Do 4dσ and 4fσ cross in SH¹⁶⁺?

An electron in ℝ³ has H = −½Δ − 16/r_A − 1/r_B in atomic units, with A and B fixed R apart. In ξ = (r_A+r_B)/R and η = (r_B−r_A)/R, the level 4dσ has axial angular momentum m = 0, one node in ξ and 2 nodes in η, and 4fσ has m = 0, no node in ξ and 3 nodes in η (the names are those of the united atom). Are their energies E(R) ever equal?

Bounds are rounded outwards (lower ones down, upper ones up). The column "apart by at least" and the percentage come from the printed bounds.

4dσ starts from charge 17's 4d as −289/32 − 1.376R². 2sσ, 3pσ and 4dσ never cross, so at large R they end at −32 (n = 2 on A), −128/9 (n = 3 on A) and −8 (n = 4 on A), 4dσ with parabolic numbers n₁ = 1, n₂ = 2. There it is about −8 − 1/R − 3/(8R²).
4fσ starts from charge 17's 4f as −289/32 − 0.4587R². 1sσ, 2pσ, 3dσ and 4fσ never cross, so at large R they end at −128 (n = 1 on A), −32 (n = 2 on A), −128/9 (n = 3 on A) and −8 (n = 4 on A), 4fσ with parabolic numbers n₁ = 0, n₂ = 3. There it is about −8 − 1/R − 9/(8R²).
These series put 4dσ lower at small R and 4fσ lower at large R.

With E = −2p²/R², 2r_Ar_B(H−E) is the sum of X = −∂(ξ²−1)∂ + p²(ξ²−1) − 17Rξ on ξ > 1 and Y = −∂(1−η²)∂ + p²(1−η²) − 15Rη on |η| < 1. 4dσ pairs X's second eigenvalue α with Y's third β, and 4fσ the lowest with the fourth. As α + β grows with p and vanishes at the level, a level is above a trial energy exactly when its α + β > 0 there. On Laguerre and Legendre series, X and Y are diagonal plus a sum of squares. Dropping the squares beyond a cut gives exact floors under α and β, and zeroing the coefficients beyond it gives ceilings.
At R = 0.5 and p = 1.075, 4dσ has α ≤ −7.96 and β ≤ 7.89, so α + β ≤ −0.07; 4fσ has α ≥ −13.10 and β ≥ 13.19, so α + β ≥ 0.09. So 4dσ < −2(1.075/0.5)² < 4fσ.
At R = 0.8 and p = 1.73, 4dσ has α ≥ −9.8 and β ≥ 10.0, so α + β ≥ 0.2; 4fσ has α ≤ −15.23 and β ≤ 15.11, so α + β ≤ −0.12. So 4fσ < −2(1.73/0.8)² < 4dσ.
Hence they cross between 0.5 and 0.8. At 0.8, cuts at N Laguerre and L Legendre terms give:
N | L | 4fσ | 4dσ | apart by at least | time
3 | 5 | [−10.9, −8.9] | [−10.1, −8.9] | overlap | 7 ms
3 | 7 | [−9.55, −9.45] | [−9.25, −9.10] | 0.2 | 7 ms
4 | 9 | [−9.468, −9.467] | [−9.168, −9.167] | 0.299 | 7 ms

Bisecting [0.5, 0.8], with cuts that enclose each level to 1/30 of their difference before rounding:
R | 4dσ | 4fσ | lower | N, L (each the larger of the two levels')
0.6 | [−9.315, −9.312] | [−9.249, −9.248] | 4dσ | 4, 8
0.7 | [−9.26, −9.25] | [−9.36, −9.34] | 4fσ | 4, 8
0.65 | [−9.286, −9.285] | [−9.297, −9.296] | 4fσ | 4, 9
0.62 | [−9.304, −9.303] | [−9.268, −9.266] | 4dσ | 4, 8
0.64 | [−9.2921, −9.2919] | [−9.2862, −9.2861] | 4dσ | 4, 9
0.645 | [−9.2889, −9.2888] | [−9.2912, −9.2911] | 4fσ | 4, 9
0.642 | [−9.2908, −9.2906] | [−9.2882, −9.2881] | 4dσ | 4, 9
0.644 | [−9.28948, −9.28947] | [−9.29015, −9.29012] | 4fσ | 5, 9
A crossing lies in [0.642, 0.644], a range of 0.31%. The product RE falls as R grows, by the virial theorem, so the energy there is between 0.644×(−9.2895)/0.642 ≥ −9.319 and 0.642×(−9.2907)/0.644 ≤ −9.261, using long cuts for 4dσ's floor at 0.644 and its ceiling at 0.642.

There, uncertified, 4dσ has kinetic energy 8.89, ⟨ξ⟩ = 2.05 and ⟨η⟩ = −0.26 in its eigenfunctions of X and Y, and 4fσ has 9.93, 2.41 and −0.24, so the slopes differ by 1.04/0.642 ≈ 1.6. Both have m = 0, yet the non-crossing rule fails, because α is a further conserved quantity: about −8.88 for 4dσ and −14.0 for 4fσ.

Since RE falls, on a stretch [x, y] the difference 4dσ − 4fσ is at least (y × 4dσ's floor at y − x × 4fσ's ceiling at x)/y:
on [1.37, 1.5], (1.37×9.73 − 1.5×8.71)/1.5 ≥ 0.176;
on [1.26, 1.37], (1.26×9.77 − 1.37×8.77)/1.37 ≥ 0.215;
on [1.16, 1.26], (1.16×9.77 − 1.26×8.83)/1.26 ≥ 0.164;
on [1.078, 1.16], (1.078×9.74 − 1.16×8.89)/1.16 ≥ 0.161;
on [1.011, 1.078], (1.011×9.7 − 1.078×8.95)/1.078 ≥ 0.147;
on [0.957, 1.011], (0.957×9.65 − 1.011×9)/1.011 ≥ 0.134;
on [0.913, 0.957], (0.913×9.6 − 0.957×9.04)/0.957 ≥ 0.118;
on [0.8, 0.801], (0.8×9.46 − 0.801×9.17)/0.801 ≥ 0.278.
With 4 more such stretches, not shown, that excludes a crossing from 0.8 to 1.5.